Weighted cluster bounds for the extended Hubbard model on the square lattice of staggered dimers at n = 3/8

Spin-½ electrons move on an infinite two-dimensional lattice with sites A and B in each cell. Each cell's bonds, with the far end's cell offset in brackets, are of three types:
  α (dimers): A–B, with t = 1, V = 1
  β (between dimers): B–A(1,0), B–A(0,1), with t = 0.3, V = 0.3
  γ (between dimers): B–A(1,1), with t = 0.3, V = 0.3
Each site has four bonds.

  H = Σ_bonds [−t T_ij + V n_i n_j] + Σ_sites U d_i,

with T_ij = Σ_σ (c†_iσ c_jσ + h.c.), n_i = n_i↑ + n_i↓ and d_i = n_i↑ n_i↓. Here U = 1. There are n = 3/8 electrons per site, or 3/4 per cell, and e is the ground-state energy per site. How well do clusters of 2 to 8 sites bound e from below?

Bounds are rounded outwards (lower ones down, upper ones up), and levels are rounded down unless marked “about”. Unless stated otherwise, gaps and percentages come from the printed numbers.

Single bonds. Sharing each site's terms equally among its bonds writes H − μ Σ n_i, with μ = −1.2, as a sum of two-site operators h.
  α, 1 per cell: h = −T_12 + n_1 n_2 + 0.25(d_1 + d_2) + 0.3(n_1 + n_2). With N = 0 to 4 electrons the lowest levels are 0, −0.7, 1.225 − 0.125√265 ≥ −0.8099, 2.15 and 5.7.
  β, 2 per cell: h = −0.3 T_12 + 0.3 n_1 n_2 + 0.25(d_1 + d_2) + 0.3(n_1 + n_2). The levels are 0, 0, 0.875 − 0.025√577 ≥ 0.2744, 1.45 and 2.9.
  γ, 1 per cell: the same h as β.
A cell has ⟨Σ n_i⟩ = 0.75, so e ≥ [−0.8099 + 2 × (0) + 0 − 1.2 × 0.75]/2 ≥ −0.8550.

Upper bounds come from trial states. Uncorrelated sites, filled at random so as to minimize just the on-site terms, have energy 171/1280. A Hartree–Fock state in a tripled cell (local spins up to 0.09, hardly any net spin) gives e ≤ −0.4339. Separate strips holding 7/8 of the bonds, in matrix-product states of bond dimension 120, give e ≤ −0.4279. A gap is the distance from a lower bound to −0.4339, relative to the energy 171/1280 + 0.4339 ≈ 0.5675 gained over the uncorrelated sites.

Anderson's clusters. Averaging a ground state over the lattice's symmetries keeps its energy and gives equivalent terms equal means. All sites are equivalent. So if a cluster operator h has the same total coefficient, for each type of term, as one cell of H − μ Σ n_i, then 2e − 0.75μ = ⟨h⟩, which is at least the lowest level λ of h over all sectors of particle number and Sᶻ. Each bound has its own best μ, and a cluster's means refer to a mixture of the lowest states of h with the right density. Several clusters (I, II, …) may share h, and then their λ add. In equal sharing, each of them counts once for every symmetric copy that it has per cell. The table gives the lower bound on e when each total is shared equally, and when the shares are optimized. Sites are named by position, so B10 is site B of cell (1,0).
row | sites | shape | bonds | largest sector | equal weights | optimized | gap | seconds
(a) | A00 B00 A01; A00 B00 A11 | path; path | 1α 1β; 1α 1γ | 9 | −0.7132 | −0.6756 | 43% | <0.1
(b) | B00 A01 B01 A11 | 4-ring | 1α 2β 1γ | 36 | −0.7014 | −0.6344 | 35% | <0.1
(c) | A00 B00 A01 A11 | star | 1α 1β 1γ | 36 | −0.7597 | −0.6348 | 35% | <0.1
(d) | A00 B00 A01 B01 A11 | 4-ring, one dangling site | 2α 2β 1γ | 100 | −0.6462 | −0.6213 | 33% | 0.2
(e) | A00 B00 A01 A10 A11 | star | 1α 2β 1γ | 100 | −0.8262 | −0.6209 | 33% | 0.1
(f) | A00 B00 A01 B01 A11 B11 | 4-ring, two dangling sites | 3α 2β 1γ | 400 | −0.6161 | −0.5893 | 27% | 0.3
(g) | A00 B00 A01 B01 A10 A11 | 4-ring, two dangling sites | 2α 3β 1γ | 400 | −0.6561 | −0.5920 | 28% | 0.7
(h) | A00 B00 A01 B01 A10 B10 A11 | two 4-rings, one dangling site | 3α 4β 1γ | 1225 | −0.5885 | −0.5671 | 23% | 1
(i) | A00 B00 A01 B01 A10 B10 A11 B11 | two 4-rings, two dangling sites | 4α 4β 1γ | 4900 | −0.5643 | −0.5234 | 16% | 4
With equal weights (c), (e) and (g) each lose to some smaller cluster. At equal size, optimized (e) beats (d) despite having fewer bonds.

Number the sites as listed, from 1. Row (a) has bonds α 12, β 23 in I and α 12, γ 23 in II. Its optimized weights, at μ = −1, round to
  h on I = −0.67 T_12 − 0.6 T_23 + 0.36 d_1 + 0.56 d_2 + 0.41 d_3 + 0.67 n_1 n_2 + 0.6 n_2 n_3 + 0.29 n_1 + 0.82 n_2 + 0.22 n_3.
  h on II = −0.33 T_12 − 0.3 T_23 + 0.18 d_1 + 0.28 d_2 + 0.21 d_3 + 0.33 n_1 n_2 + 0.3 n_2 n_3 + 0.15 n_1 + 0.41 n_2 + 0.11 n_3.
With 0, 1, 2, … electrons the lowest levels are about 0.00, −0.404, −0.408, 0.30, 1.11, 4.80, 9.07 on I; 0.00, −0.197, −0.195, 0.16, 0.57, 2.41, 4.53 on II. The proved minima give e ≥ [−0.4077 − 0.1970 − 1 × 0.75]/2 ≥ −0.6774. A separate certificate, not shown, has less rounded coefficients, and its own minima over all particle numbers give −0.6756.

Row (e) has bonds α 12, β 23 24, γ 25. Its optimized weights, at μ = −1.28, round to
  h = −T_12 − 0.6(T_23 + T_24)/2 − 0.3 T_25 + 0.12 d_1 + 1.43 d_2 + 0.3(d_3 + d_4)/2 + 0.15 d_5 + n_1 n_2 + 0.6(n_2 n_3 + n_2 n_4)/2 + 0.3 n_2 n_5 + 0.76 n_1 + 1.28 n_2 + 0.35(n_3 + n_4)/2 + 0.17 n_5.
The levels are about 0.00, −0.279, −0.282, 0.02, 0.32, 0.70, 1.08, 1.70, 2.45, 7.91, 14.72. The proved minimum gives e ≥ [−0.2822 − 1.28 × 0.75]/2 = −0.6211. A separate certificate with less rounded coefficients gives −0.6209.

Row (f) has bonds α 12 34 56, β 23 45, γ 25. Its optimized weights, at μ = −0.53, round to
  h = −0.77(T_12 + T_56)/2 − 0.23 T_34 − 0.6(T_23 + T_45)/2 − 0.3 T_25 + 0.06(d_1 + d_6)/2 + 1.31(d_2 + d_5)/2 + 0.63(d_3 + d_4)/2 + 0.62(n_1 n_2 + n_5 n_6)/2 + 0.38 n_3 n_4 + 0.6(n_2 n_3 + n_4 n_5)/2 + 0.3 n_2 n_5 + 0.19(n_1 + n_6)/2 + 0.75(n_2 + n_5)/2 + 0.12(n_3 + n_4)/2.
The levels are about 0.00, −0.48, −0.781, −0.779, −0.73, −0.58, −0.34, 0.59, 1.78, 3.52, 5.57, 8.44, 11.72. The proved minimum gives e ≥ [−0.7815 − 0.53 × 0.75]/2 = −0.5895. A separate certificate with less rounded coefficients gives −0.5893.

Row (i) has bonds α 12 34 56 78, β 23 25 47 67, γ 27. In its certificate, at μ = −0.46, h is the sum over rows of the coefficient times the average of the operators.
operators | equal share | mean at equal shares (uncertified) | optimized coefficient, rounded
T_ij on α bonds, total −1:
  T_12, T_78 | 1/2 | 0.55 | −0.71
  T_34, T_56 | 1/2 | 0.85 | −0.29
d_i, total 2:
  d_1, d_8 | 1/4 | 0.003 | 0.09
  d_2, d_7 | 1/4 | 0.05 | 1.68
  d_3, d_4, d_5, d_6 | 1/2 | 0.02 | 0.23
n_i n_j on α bonds, total 1:
  n_1 n_2, n_7 n_8 | 1/2 | 0.03 | 0.91
  n_3 n_4, n_5 n_6 | 1/2 | 0.03 | 0.09
n_i, total 0.92:
  n_1, n_8 | 1/4 | 0.16 | 0.11
  n_2, n_7 | 1/4 | 0.48 | 0.48
  n_3, n_4, n_5, n_6 | 1/2 | 0.43 | 0.33
The terms that leave no choice add −0.6(T_23 + T_25 + T_47 + T_67)/4 − 0.3 T_27 + 0.6(n_2 n_3 + n_2 n_5 + n_4 n_7 + n_6 n_7)/4 + 0.3 n_2 n_7.
The levels are about 0.00, −0.44, −0.701, −0.702, −0.702, −0.673, −0.62, −0.53, −0.43, −0.09, 0.26, 0.65, 1.05, 2.72, 4.82, 7.88, 11.44. The proved minimum gives e ≥ [−0.7022 − 0.46 × 0.75]/2 = −0.5236. A separate certificate with less rounded coefficients gives −0.5234. Equal weights let ⟨n_2⟩ exceed ⟨n_1⟩ by 0.32, and the optimum brings both to about 0.38.

Reweighting (i) gains 0.0409, or 31% of its gap at equal weights. By the unrounded bounds of separate runs, reweighting only n_i gives 73% of that gain, only d_i gives 41%, only T_ij gives 26% and only n_i n_j gives under 1%. Reweighting all but n_i gives 87%, all but d_i gives 86%, all but T_ij gives 95% and all but n_i n_j gives 93%.

The gap 0.0895 of (i) splits among the terms of H by the difference of their uncertified means:
term | coefficient per site | mean in the bound | in the best trial state | part of the gap
T_ij on α bonds | −0.5 | 0.732 | 0.713 | 0.010
T_ij on β bonds | −0.3 | 0.473 | 0.412 | 0.018
T_ij on γ bonds | −0.15 | 0.643 | 0.436 | 0.031
d_i | 1 | 0.018 | 0.028 | 0.010
n_i n_j on α bonds | 0.5 | 0.038 | 0.061 | 0.012
n_i n_j on β bonds | 0.3 | 0.102 | 0.119 | 0.005
n_i n_j on γ bonds | 0.15 | 0.087 | 0.116 | 0.004

Result: −0.5234 ≤ e ≤ −0.4339, a gap of 16%. The lower bound comes from the separate certificate for row (i).